Is there a complete gap above band 2 of a base-centred orthorhombic lattice with space group Cmcm?

An atom in the infinite continuum has H = −∇² + V with

V = 4 cos x cos y + 4 cos x sin y sin z.

The coordinates are the phases bᵢ·r of the conventional cell's reciprocal basis, so ∇² = ∂x² + 1.5∂y² + 2∂z², with energies in units of ħ²b₁²/2m. Reciprocal vectors G = (h, j, l) have integer entries with h + j even, and |G|² = h² + 1.5j² + 2l². Bound Δ = min E₃(k) − max E₂(k), over the whole Brillouin zone of the primitive cell.

Bounds are rounded outwards (lower ones down, upper ones up), and squared distances are rounded up. Percentages and bounds on Δ come from the printed numbers, unless marked “before rounding” or “by slope”.

Term by term V ≥ −(4×1 + 4×1) = −8, and subdividing the cell proves V ≥ v = −5.66. Treated as separate oscillators (uncertified), the wells give Δ ≈ 3.4.

well at (in units of π) | per primitive cell | V | curvatures κ | quanta √(2κ) | lowest level
(0, 5/4, 1/2) | 2 | −5.66 | 5.66, 5.66, 8.49 | 3.36, 3.36, 4.12 | −0.24

Symmetry and time reversal leave 1/8 of the zone, a polyhedron with corners Γ = (0, 0, 0), (0, 0, 1/2), (1, 0, 0), (1, 1/6, 0), (0, 5/6, 0), (1, 0, 1/2), (1, 1/6, 1/2) and (0, 5/6, 1/2), where |k|² ≤ 37/24. Plane waves up to a cutoff give upper bounds. On the rest H(k) ≥ d(G) = (|G| − |k|max)² − 5.66. If every d exceeds 1.7, subtracting Σ V|G⟩⟨G|V/(d − 1.7) over them (Schur) gives a lower matrix, whose levels below 1.7 are lower bounds at every k. Where a coarse search puts the edges, the two matrices give:

G² up to | waves | least d | E₂ at Γ | E₃ at (1, 0, 0)
8 | 29 | (√10 − 1.24)² − 5.66 ≈ −2.0 | ≤ −0.188, no lower bound | ≤ 0.711, no lower bound
14.5 | 73 | (√16 − 1.24)² − 5.66 ≈ 2.0 | [−2.057, −0.348] | [−1.274, 0.419]
24.5 | 159 | (√26 − 1.24)² − 5.66 ≈ 9.2 | [−0.36164, −0.36070] | [0.3938, 0.3956]
36 | 267 | (√38 − 1.24)² − 5.66 ≈ 18.6 | [−0.361016, −0.361002] | [0.394763, 0.394800]

With 267 waves, the symmetry points and corners (not all listed) show that Δ ≤ 0.395 + 0.362 = 0.757:

k | levels for V = 0 | lower bands, roughly | E₂ | E₃
Γ | 0, 2 (×2) | −1.67 | [−0.362, −0.361] | [0.587, 0.588]
(0, 0, 1/2) | 1/2 (×2), 3 (×8) | −1.23 | [−1.234, −1.233] | [1.617, 1.618]
(1/2, 1/2, 0) | 5/8 (×2), 21/8 (×6) | −1.57 | [−0.409, −0.408] | [0.696, 0.697]
(1, 0, 0) | 1 (×2), 3/2 (×2) | −1.48 | [−0.381, −0.380] | [0.394, 0.395]
(1/2, 1/2, 1/2) | 9/8 (×4) | −1.15 | [−1.149, −1.148] | [0.937, 0.938]

In between, use that H(k) − |k|² is affine in k. Cut the domain into six cells and freeze the two lowest states of each centre. Their top Ritz value is at least E₂ and convex in k, so the corners prove E₂ ≤ 0.397:

corners | top Ritz value there
Γ, (0, 0, 1/2), (1, 0, 1/2), (1, 1/6, 1/2) | 0.201, −0.993, −0.758, −0.716
Γ, (0, 0, 1/2), (1, 1/6, 1/2), (0, 5/6, 1/2) | 0.143, −1.036, −0.523, −0.460
Γ, (1, 0, 0), (1, 0, 1/2), (1, 1/6, 1/2) | 0.397, 0.007, −0.878, −0.820
Γ, (1, 0, 0), (1, 1/6, 0), (1, 1/6, 1/2) | 0.288, −0.189, −0.192, −0.551
Γ, (1, 1/6, 0), (0, 5/6, 0), (0, 5/6, 1/2) | 0.193, 0.375, 0.041, −0.323
Γ, (1, 1/6, 0), (1, 1/6, 1/2), (0, 5/6, 1/2) | 0.263, 0.221, −0.719, −0.261

For E₃, cut the domain afresh, and in each cell add to the lower matrix a large multiple of the projector on the centre's two lowest states. That has rank two, so the least eigenvalue μ is still at most E₃. For any point c, μ − |k − c|² is concave in k, so its least value at the corners bounds the whole cell. With rounded entries this gives E₃ ≥ −0.290:

corners | μ there | c | squared distance to c | least difference
Γ, (0, 0, 1/2), (1, 0, 1/2), (1, 1/6, 1/2) | 0.256, 1.480, 0.601, 0.604 | (0.39, 0.06, 0.19) | 0.230, 0.350, 0.570, 0.582 | 0.022
Γ, (0, 0, 1/2), (1, 1/6, 1/2), (0, 5/6, 1/2) | 0.243, 1.480, 0.453, 0.709 | (0.34, 0.22, 0.27) | 0.334, 0.294, 0.546, 0.786 | −0.093
Γ, (1, 0, 0), (1, 0, 1/2), (1, 1/6, 1/2) | 0.354, 0.308, 0.781, 0.780 | (0.52, 0.01, 0.03) | 0.273, 0.233, 0.673, 0.710 | 0.070
Γ, (1, 0, 0), (1, 1/6, 0), (1, 1/6, 1/2) | 0.490, 0.307, 0.342, 0.682 | (0.59, 0.03, 0.08) | 0.363, 0.183, 0.209, 0.549 | 0.124
Γ, (1, 1/6, 0), (0, 5/6, 0), (0, 5/6, 1/2) | 0.475, 0.011, 0.343, 0.608 | (0.6, 0.43, 0.12) | 0.667, 0.293, 0.633, 0.893 | −0.290
Γ, (1, 1/6, 0), (1, 1/6, 1/2), (0, 5/6, 1/2) | 0.336, 0.175, 0.628, 0.594 | (0.51, 0.37, 0.17) | 0.524, 0.360, 0.520, 0.800 | −0.206

Conversely, E₂ ≥ −0.361016 at Γ and E₃ ≤ 0.3948 at (1, 0, 0), so Δ ≤ 0.755816. The slack is the distance to that, as a share of its size. Now bisect the worst cell repeatedly, each half keeping its parent's bound if that is better. Here the corner values and distances aren't rounded. For comparison, the last column uses only that √(E + 5.66) has slope at most 1 in k, with at least as many cells.

cells | max E₂ ≤ | min E₃ ≥ | Δ ≥ | slack | time | Δ ≥, by slope
6 + 6 | 0.397 | −0.284 | −0.681 | 190% | 0.3 s | −7.193
8 + 8 | 0.296 | −0.192 | −0.488 | 165% | 0.4 s | −6.611
40 + 40 | −0.042 | 0.266 | 0.308 | 59% | 2.5 s | −3.239
200 + 200 | −0.299 | 0.394 | 0.693 | 8.3% | 14 s | −1.358
800 + 200 | −0.3555 | 0.3946 | 0.7501 | 0.76% | 21 s | −0.413

So 0.7501 ≤ Δ ≤ 0.755816, and the gap is complete. Before rounding, the cutoff's uncertainty in the two levels behind the upper bound makes up under 1% of this interval. Discarding the cells whose bounds rule them out puts the minimum within 0.092 of (1, 0, 0), up to symmetry. The oscillator estimate is about 4.5 times the gap.

The same proof at other depths gives:

V scaled by | max E₂ | min E₃ | Δ
0.25 | [1.719, 1.743] | [1.152, 1.165] | [−0.591, −0.554]
0.5 | [1.148, 1.173] | [0.918, 0.930] | [−0.255, −0.218]
0.75 | [0.438, 0.487] | [0.660, 0.661] | [0.173, 0.223]
1 | [−0.361016, −0.3555] | [0.3946, 0.3948] | [0.7501, 0.755816]

The gap opens between 0.5 and 0.75 times this depth.